Envelope bounds from Coulomb and oscillator tangents

(a) A particle in two dimensions has H = −∇² + V with V = −2/√r − 1/√(r² + 1) (ħ²/2m = 1). E(n, ℓ) is the level with n radial nodes and angular momentum ℓ. Enclose E(1, 0), E(1, 2) and E(1, 5).
(b) As in (a), with V = −2/√r − 1/√(r² + 16).

Bounds are rounded outwards (lower ones down, upper ones up). Percentage gaps come from the rounded numbers as printed.

(a) Here V′ = 1/r^(3/2) + r/(r² + 1)^(3/2), and
  (r²V′)′ = 1/(2√r) + 3r²/(r² + 1)^(5/2) ≥ 0
  (V′/r)′ = −5/(2r^(7/2)) − 3r/(r² + 1)^(5/2) ≤ 0
So V is convex in −1/r and concave in r². It lies above each tangent A − Z/r, with levels A − Z²/(2n + 2ℓ + 1)², and below each tangent B + ω²r², with levels B + ω(4n + 2ℓ + 2).

E(1, 0). The best Coulomb contact solves r³V′ = 9/2, near r = 2.07. At r = 9/4, Z = r²V′ = 3/2 + 729√97/9409 and A = V + rV′ = −2/3 − 64√97/9409, so E ≥ −2/3 − 64√97/9409 − (1/2 + 243√97/9409)² > −1.303. For the oscillator r³V′ = 18 near 5.47. At r = 25/4, ω² = V′/(2r) = 16/3125 + 32√641/410881 and B = V − rV′/2 = −1 − 3814√641/410881, so E ≤ −1 − 3814√641/410881 + 6√(16/3125 + 32√641/410881) < −0.729.

E(1, 2). The best Coulomb contact solves r³V′ = 49/2, near r = 6.84. At r = 25/4, Z = r²V′ = 5/2 + 15625√641/410881 and A = V + rV′ = −2/5 − 64√641/410881, so E ≥ −2/5 − 64√641/410881 − (5/14 + 15625√641/2876167)² > −0.649. For the oscillator r³V′ = 50 near 11.4. At r = 49/4, ω² = V′/(2r) = 16/16807 + 32√2417/5841889 and B = V − rV′/2 = −5/7 − 14470√2417/5841889, so E ≤ −5/7 − 14470√2417/5841889 + 10√(16/16807 + 32√2417/5841889) < −0.486.

E(1, 5). The best Coulomb contact solves r³V′ = 169/2, near r = 16.7. At r = 16, Z = r²V′ = 4 + 4096√257/66049 and A = V + rV′ = −1/4 − √257/66049, so E ≥ −1/4 − √257/66049 − (4/13 + 4096√257/858637)² > −0.398. For the oscillator r³V′ = 128 near 22.4. At r = 25, ω² = V′/(2r) = 1/6250 + √626/783752 and B = V − rV′/2 = −1/2 − 1877√626/783752, so E ≤ −1/2 − 1877√626/783752 + 16√(1/6250 + √626/783752) < −0.338.

The bounds, and their gap as a share of the state's kinetic energy, are
level | lower | upper | numerical (uncertified) | kinetic energy (uncertified) | gap
E(1, 0) | −1.303 | −0.729 | −1.0328 | 0.398 | 144%
E(1, 2) | −0.649 | −0.486 | −0.6059 | 0.242 | 67%
E(1, 5) | −0.398 | −0.338 | −0.3846 | 0.147 | 41%

(b) Here V′ = 1/r^(3/2) + r/(r² + 16)^(3/2), and
  (r²V′)′ = 1/(2√r) + 48r²/(r² + 16)^(5/2) ≥ 0
  (V′/r)′ = −5/(2r^(7/2)) − 3r/(r² + 16)^(5/2) ≤ 0
So V is convex in −1/r and concave in r².

E(1, 0). The best Coulomb contact solves r³V′ = 9/2, near r = 2.56. At r = 9/4, Z = r²V′ = 3/2 + 729√337/113569 and A = V + rV′ = −2/3 − 1024√337/113569, so E ≥ −2/3 − 1024√337/113569 − (1/2 + 243√337/113569)² > −1.124. For the oscillator r³V′ = 18 near 5.97. At r = 25/4, ω² = V′/(2r) = 16/3125 + 32√881/776161 and B = V − rV′/2 = −1 − 4774√881/776161, so E ≤ −1 − 4774√881/776161 + 6√(16/3125 + 32√881/776161) < −0.704.

E(1, 2). The best Coulomb contact solves r³V′ = 49/2, near r = 7.27. At r = 64/9, Z = r²V′ = 8/3 + 4096√337/113569 and A = V + rV′ = −3/8 − 729√337/454276, so E ≥ −3/8 − 729√337/454276 − (8/21 + 4096√337/794983)² > −0.631. For the oscillator r³V′ = 50 near 11.7. At r = 49/4, ω² = V′/(2r) = 16/16807 + 32√2657/7059649 and B = V − rV′/2 = −5/7 − 15430√2657/7059649, so E ≤ −5/7 − 15430√2657/7059649 + 10√(16/16807 + 32√2657/7059649) < −0.482.

E(1, 5). The best Coulomb contact solves r³V′ = 169/2, near r = 16.8. At r = 16, Z = r²V′ = 4 + 64√17/289 and A = V + rV′ = −1/4 − √17/1156, so E ≥ −1/4 − √17/1156 − (4/13 + 64√17/3757)² > −0.397. For the oscillator r³V′ = 128 near 22.5. At r = 25, ω² = V′/(2r) = 1/6250 + √641/821762 and B = V − rV′/2 = −1/2 − 1907√641/821762, so E ≤ −1/2 − 1907√641/821762 + 16√(1/6250 + √641/821762) < −0.337.

The bounds, and their gap as a share of the state's kinetic energy, are
level | lower | upper | numerical (uncertified) | kinetic energy (uncertified) | gap
E(1, 0) | −1.124 | −0.704 | −0.9305 | 0.309 | 136%
E(1, 2) | −0.631 | −0.482 | −0.5810 | 0.209 | 71%
E(1, 5) | −0.397 | −0.337 | −0.3821 | 0.143 | 42%